Two-electron density-matrix bounds for triplet SnH⁻, (6e, 5o)

The bond length is set to 1.82 Å. H is the Coulomb Hamiltonian of 6 electrons in the 5 natural orbitals of a ³A₂ CASSCF/def2-SVP (core potential on Sn) solution, with 9 inner orbitals (4 a₁, 1 a₂, 2 b₁, 2 b₂) kept full. This finite model is defined by its integrals in double precision, and its lower bounds say nothing about the continuum.

Orbitals (C2v labels; main atomic weights):
1 (a₁): Sn 5sσ
2 (a₁): σ; H 1s 56%, Sn 5p 43%
3 (b₁), 4 (b₂): Sn 5pπ
5 (a₁): σ*; Sn 5p 50%, H 1s 41%

The determinant Φ with occupations |22110⟩ and unpaired spins up lies at −213.9163 hartree. E is H's lowest triplet eigenvalue, in millihartree (mEh) from there, and −E will be called the correlation energy. How closely does each positivity condition bound E, and what does it forbid?

Energy bounds are rounded outwards (lower ones down, upper ones up). The gaps and percentages that follow come from the printed numbers, and are rounded up where marked ≤.

⟨H⟩ is linear in the one- and two-electron density matrices (the moments), so its minimum under conditions that every state obeys is a lower bound, here certified in interval arithmetic. The minimizing moments are called the optimum. With annihilators a, occupations n = a†a and their total N, ⟨B†B⟩ ≥ 0 for any linear combination B of monomials aa (D), a†a† (Q) or a†a (G). With S_z = S = 1, the sum rules are ⟨X(N↑ − 4)⟩ = ⟨X(N↓ − 2)⟩ = ⟨XS₊⟩ = 0 for X = 1 or a†a. They fix 6 ↑↑, 8 ↑↓ and 1 ↓↓ electron pairs, and 0, 3 and 3 hole pairs. The 165 distinct moments fill blocks of these sizes.
operators | A₁ | A₂ | B₁ | B₂
D, Q, ΔS_z = 0 | 11 | 2 | 6 | 6
D, Q, ΔS_z = ±1 | 3 | 1 | 3 | 3
G, ΔS_z = 0 | 22 | 4 | 12 | 12
G, ΔS_z = ±1 | 11 | 2 | 6 | 6

H couples Φ by V = 120 mEh to a function with occupations |20112⟩ that lies Δ = 887 above it, so those two alone reach about Δ/2 − √(V² + Δ²/4) = −16. Full CI (12 ³A₂ functions) gives a state Ψ with the leading weights |22110⟩ 0.9776, |20112⟩ 0.0176, |21111⟩ 0.0024, |12111⟩ 0.0018, |02112⟩ 0.0005 and occupations 1.997, 1.962, 1.000, 1.000, 0.041. Ψ proves E ≤ −18.9417 and is numerically exact, so a lower bound's gap to that is its own slack.

In the ladder, Pauli caps each spin orbital at one electron. An eigenvalue is the least value of a condition's mean square over B with coefficients of norm 1, and the last column has those below −10⁻⁵ of the next two conditions, at each optimum.
conditions | E ≥ | gap | gap over −E | seconds | eigenvalues
D | −1463 | 1444.0583 | 7624% | 0.02 | Q −2.0, G −6.5
D+Pauli | −641 | 622.0583 | 3284% | 0.02 | Q −0.98, G −2.9
DQ | −20.792 | 1.8503 | 9.8% | 0.03 | G −0.014
DG | −20.234 | 1.2923 | 6.8% | 0.04 | Q −0.0094
DQG | −18.9418 | 0.0001 | ≤ 0.00053% | 0.06 | –

D alone lets orbital 2 [σ] hold 2.87 electrons, and Pauli closes 57% of the D gap.

The D+Pauli optimum violates Q, for example on orbitals 1 [Sn 5sσ], 2 [σ] and 5 [σ*]. Take B₁ = a†₁↑a†₂↑ and B₂ = a†₂↑a†₅↑.
rounded mean of | Ψ | D+Pauli
B₁†B₁ = (1−n₁↑)(1−n₂↑) = 1 − n₁↑ − n₂↑ + n₁↑n₂↑ | 0.000 | 0.768
B₂†B₂ = (1−n₂↑)(1−n₅↑) = 1 − n₂↑ − n₅↑ + n₂↑n₅↑ | 0.000 | 0.004
B₁†B₂ = (1 − n₂↑)a†₅↑a₁↑ | 0.000 | −0.911
In the last column the cross term's size exceeds the Cauchy–Schwarz limit √(0.768×0.004) = 0.055. For B = B₁ + B₂, ⟨B†B⟩ = 0.768 + 0.004 − 2×0.911 = −1.050, against 0.000 in Ψ. In all, Q closes 99.7% of the D+Pauli gap. Imposing this 2×2 block alone gives E ≥ −602, or 6.3% of the gain from Q. All of Q on these 3 orbitals gives E ≥ −262, or 61% of that gain.

The DQ optimum violates G, for example on orbital 5 [σ*]. For B = a†₅↑a₅↓, B†B = (1−n₅↑)n₅↓ = n₅↓ − n₅↑n₅↓ has the mean 0.001 in Ψ, but −0.006 in that optimum. In all, G closes 99.99% of the DQ gap. Imposing this inequality alone gives E ≥ −20.316, or 26% of the gain from G.

The DG optimum violates Q, for example on orbitals 1 [Sn 5sσ], 2 [σ] and 5 [σ*]. Take B₁ = a†₅↑a†₅↓, B₂ = a†₂↑a†₂↓ and B₃ = a†₁↑a†₁↓.
rounded mean of | Ψ | DG
B₁†B₁ = (1−n₅↑)(1−n₅↓) = 1 − n₅↑ − n₅↓ + n₅↑n₅↓ | 0.978 | 0.975
B₂†B₂ = (1−n₂↑)(1−n₂↓) = 1 − n₂↑ − n₂↓ + n₂↑n₂↓ | 0.018 | 0.016
B₃†B₃ = (1−n₁↑)(1−n₁↓) = 1 − n₁↑ − n₁↓ + n₁↑n₁↓ | 0.000 | 0.001
B₁†B₂ = a₅↓a₅↑a†₂↑a†₂↓ = a†₂↑a†₂↓a₅↓a₅↑ | −0.131 | −0.134
B₁†B₃ = a₅↓a₅↑a†₁↑a†₁↓ = a†₁↑a†₁↓a₅↓a₅↑ | −0.021 | −0.043
B₂†B₃ = a₂↓a₂↑a†₁↑a†₁↓ = a†₁↑a†₁↓a₂↓a₂↑ | 0.003 | −0.002
For B = B₁ + 4B₂ + 4B₃, the last column gives ⟨B†B⟩ = 0.975 + 16×0.016 + 16×0.001 − 8×0.134 − 8×0.043 − 32×0.002 = −0.233, against 0.146 in Ψ. In all, Q closes 99.99% of the DG gap. Imposing this 3×3 block alone gives E ≥ −19.205, or 80% of the gain from Q. All of Q on these 3 orbitals gives E ≥ −19.0657, or 90% of that gain.

The optima's moments, here and above, are uncertified. In this selection, n with no arrow counts both spins, and S is an orbital's spin.
rounded mean of | Ψ | DQG | DQ
n₁ | 1.997 | 1.997 | 1.993
n₂ | 1.962 | 1.962 | 1.963
n₃, n₄ | 1.000 | 1.000 | 1.002
n₅ | 0.041 | 0.041 | 0.040
a†₅↑a†₅↓a₂↓a₂↑ | −0.131 | −0.131 | −0.139
a†₅↑a†₅↓a₁↓a₁↑ | −0.021 | −0.021 | −0.040
S₃·S₄ | 0.250 | 0.250 | 0.240

So −18.9418 ≤ E ≤ −18.9417.